Whole electrons as constraints: quartet CoF⁺ as its bond stretches, (13e, 9o)

The bond length is set to r = 1.69, 3.4, 4.2 and 5.4 Å. At each point H is the Coulomb Hamiltonian of 13 electrons in the 9 active orbitals of a ⁴B₁ CASSCF/cc-pVDZ solution, with 11 inner orbitals (7 a₁, 2 b₁, 2 b₂) kept full. This finite model is defined by its integrals in double precision, and its lower bounds say nothing about the continuum.

The active orbitals are rotated to diagonalize their Löwdin population on one side of the bond, A (Co), assigned to A if that exceeds ½, and made natural within each side. At 5.4 Å, A has orbitals 1, 2, 3, 4, 5 and 6 of these (C2v labels):
1 (a₂): Co 3dδ
2 (b₂): Co 3dπ
3 (a₁): Co 3d
4 (b₁): Co 3dπ
5 (a₁): Co 4sσ
6 (a₁): Co 3d
7 (b₁): F 2pπ
8 (b₂): F 2pπ
9 (a₁): F 2pσ

E(r) is H's lowest quartet eigenvalue, in millihartree (mEh) from −1480.625 hartree, and the stretching energy is E(5.4 Å) − E(1.69 Å). Do the density-matrix lower bounds share out fractions of an electron, and what does it buy to forbid that?

Energy bounds are rounded outwards (lower ones down, upper ones up). The gaps and percentages that follow come from the printed numbers.

⟨H⟩ is linear in the one- and two-electron density matrices (the moments), so its minimum under conditions that every state obeys is a lower bound, here certified in interval arithmetic. The minimizing moments are called the optimum. With annihilators a, occupations n = a†a and their total N, ⟨B†B⟩ ≥ 0 for any linear combination B of monomials aa (D), a†a† (Q) or a†a (G). For aaa (T1) or a†aa (T2), the three-electron terms cancel in ⟨B†B + BB†⟩ ≥ 0. T2′ is ⟨B†B + CC†⟩ ≥ 0, where C is of type a†aa and B adds single annihilators to it. The moments are averaged over the quartet (Ψ's below, too), and obey the sum rules ⟨S²⟩ = 15/4 and ⟨X(N − 13)⟩ = 0 for X = 1 or a†a.

A count K, meaning a sum of occupations with integer coefficients, has integer eigenvalues, so ⟨(K − j)(K − j − 1)⟩ ≥ 0 for every whole j. This cut is linear in the moments. It says that if ⟨K⟩ has the fractional part f, then K's variance is at least f(1 − f), where G only asks for 0.

Full CI gives a numerically exact trial state Ψ, and a stretching energy of 83.91 mEh. Each lower bound below is followed by its gap to the trial energy, as a share of that. N_A counts the active electrons on A, and is listed by its mean and variance (rounded and uncertified). A ! marks a variance that no state could have.
r | E ≤ | N_A in Ψ | E ≥ by DQG | its N_A | E ≥ by DQG+T1+T2′ | its N_A
1.69 Å | 0.16 | 7.637, 0.367 | −25.8 (31%) | 7.645, 0.369 | −4.58 (5.6%) | 7.640, 0.370
3.4 Å | 83.80 | 7.998, 0.004 | 51.7 (38%) | 8.006, 0.006 | 76.35 (8.9%) | 8.006, 0.003 !
4.2 Å | 84.22 | 8.000, 0.000 | 52.7 (38%) | 8.027, 0.001 ! | 76.57 (9.1%) | 8.026, 0.000 !
5.4 Å | 84.07 | 8.000, 0.000 | 52.0 (38%) | 8.044, 0.000 ! | 75.84 (9.8%) | 8.044, 0.000 !
So at 5.4 Å, DQG and DQG+T1+T2′ share the charge between the sides as no state or mixture of states could.

At 5.4 Å, Ψ has the leading weights |221111221⟩ 0.828, |112211221⟩ 0.172 (digits are occupations), and the mean occupations 1.83, 1.83, 1.17, 1.17, 1.00, 1.00, 2.00, 2.00, 1.00. The DQG optimum has 1.43, 1.43, 1.40, 1.40, 1.00, 1.39, 2.00, 1.69, 1.27. A search over coefficients 0 and ±1 now adds, at first one at a time, cuts that are violated by over 0.001 (n with no arrow counts both spins). Each line describes the optimum under the cuts above it, only the first few are shown, and a sum marked ≈ was taken before rounding. From DQG, each line's cut is the best of up to six tried, except an opening one for N_A.

From DQG, where E ≥ 52.0:
K = N_A = n₁ + n₂ + n₃ + n₄ + n₅ + n₆ has the mean 8.044 and the variance 0.000, below 0.044×0.956 = 0.042 (in Ψ, 8.000 and 0.000). Imposing ⟨(K − 8)(K − 9)⟩ ≥ 0 gives E ≥ 53.0, with 3.1% of the gap closed.
K = n₃ + n₄ has the mean 2.778 and the variance 0.028, below 0.778×0.222 = 0.173 (in Ψ, 2.344 and 0.570). Imposing ⟨(K − 2)(K − 3)⟩ ≥ 0 gives E ≥ 55.6, with 11% of the gap closed so far.
K = n₃ + n₄ − n₆ has the mean 1.532 and the variance 0.032, below 0.532×0.468 = 0.249 (in Ψ, 1.344 and 0.570). Imposing ⟨(K − 1)(K − 2)⟩ ≥ 0 gives E ≥ 56.5, with 14% of the gap closed so far.

From DQG+T1+T2′, where E ≥ 75.84:
K = N_A = n₁ + n₂ + n₃ + n₄ + n₅ + n₆ has the mean 8.044 and the variance 0.000, below 0.044×0.956 = 0.042 (in Ψ, 8.000 and 0.000). Imposing ⟨(K − 8)(K − 9)⟩ ≥ 0 gives E ≥ 76.72, with 11% of the gap closed.
K = n₃ + n₄ has the mean 2.708 and the variance 0.180, below 0.708×0.292 = 0.207 (in Ψ, 2.344 and 0.570). Imposing ⟨(K − 2)(K − 3)⟩ ≥ 0 gives E ≥ 76.75, with 11% of the gap closed so far.

At 3.4 Å, the orbitals are 1 [Co 3dδ, a₂], 2 [Co 3dπ, b₂], 3 [Co 3d, a₁], 4 [Co 3dπ, b₁], 5 [Co 3d, a₁], 6 [Co 4sσ, a₁], 7 [F 2pπ, b₁], 8 [F 2pπ, b₂] and 9 [F 2pσ, a₁], with the first 6 on A. Ψ has the leading weights |221111221⟩ 0.824, |112211221⟩ 0.171, |221110222⟩ 0.0024, |221112220⟩ 0.00092, and the mean occupations 1.83, 1.83, 1.17, 1.17, 1.00, 1.00, 2.00, 2.00, 1.00. The DQG optimum has 1.42, 1.42, 1.39, 1.39, 1.38, 1.00, 2.00, 1.83, 1.17. Another quartet lies within 1 mEh of Ψ, so a difference in occupations need not be an error.

From DQG, where E ≥ 51.7:
K = n₃ + n₄ has the mean 1.391 + 1.392 ≈ 2.783 and, from its terms' variances and covariances, the variance 0.238 + 0.238 + 2(−0.225) ≈ 0.026, below 0.783×0.217 = 0.170 (in Ψ, 2.344 and 0.570). Imposing ⟨(K − 2)(K − 3)⟩ ≥ 0 gives E ≥ 54.0, with 7.2% of the gap closed.
K = n₃ + n₄ − n₅ has the mean 1.521 and the variance 0.047, below 0.521×0.479 = 0.250 (in Ψ, 1.344 and 0.570). Imposing ⟨(K − 1)(K − 2)⟩ ≥ 0 gives E ≥ 54.9, with 10% of the gap closed so far.

From DQG+T1+T2′, where E ≥ 76.35:
K = N_A = n₁ + n₂ + n₃ + n₄ + n₅ + n₆ has the mean 8.0065 and the variance 0.0035, below 0.0065×0.9935 = 0.0065 (in Ψ, 7.9984 and 0.0042). Imposing ⟨(K − 8)(K − 9)⟩ ≥ 0 gains next to nothing.
K = n₃ + n₄ has the mean 2.709 and the variance 0.178, below 0.709×0.291 = 0.206 (in Ψ, 2.344 and 0.570). Imposing ⟨(K − 2)(K − 3)⟩ ≥ 0 gives E ≥ 76.38, with 0.4% of the gap closed so far.

The lower bounds after up to 71 such cuts each (at most 12 a round), with the share of each gap that the cut for N_A alone closes, and that all of them close (– if the search found none violated by over 0.001 at the start, or there was no gap):
r | DQG and cuts | N_A alone | all cuts | DQG+T1+T2′ and cuts | N_A alone | all cuts
1.69 Å | −24.3 (29%) | – | 5.8% | −4.50 (5.6%) | – | 1.7%
3.4 Å | 54.9 (34%) | – | 10% | 76.39 (8.8%) | 0% (E ≥ 76.35) | 0.5%
4.2 Å | 56.4 (33%) | 1.3% (E ≥ 53.1) | 12% | 76.89 (8.7%) | 3.8% (E ≥ 76.86) | 4.2%
5.4 Å | 56.5 (33%) | 3.1% (E ≥ 53.0) | 14% | 76.75 (8.7%) | 11% (E ≥ 76.72) | 11%

At 5.4 Å, DQG with cuts (12 s, the whole search included) is still looser than DQG+T1+T2′ without (5.3 s). In this orbital space the stretching energy is at least 52.0 − 0.16 = 51.84 mEh by DQG, and at least 76.75 − 0.16 = 76.59 by DQG+T1+T2′ and cuts.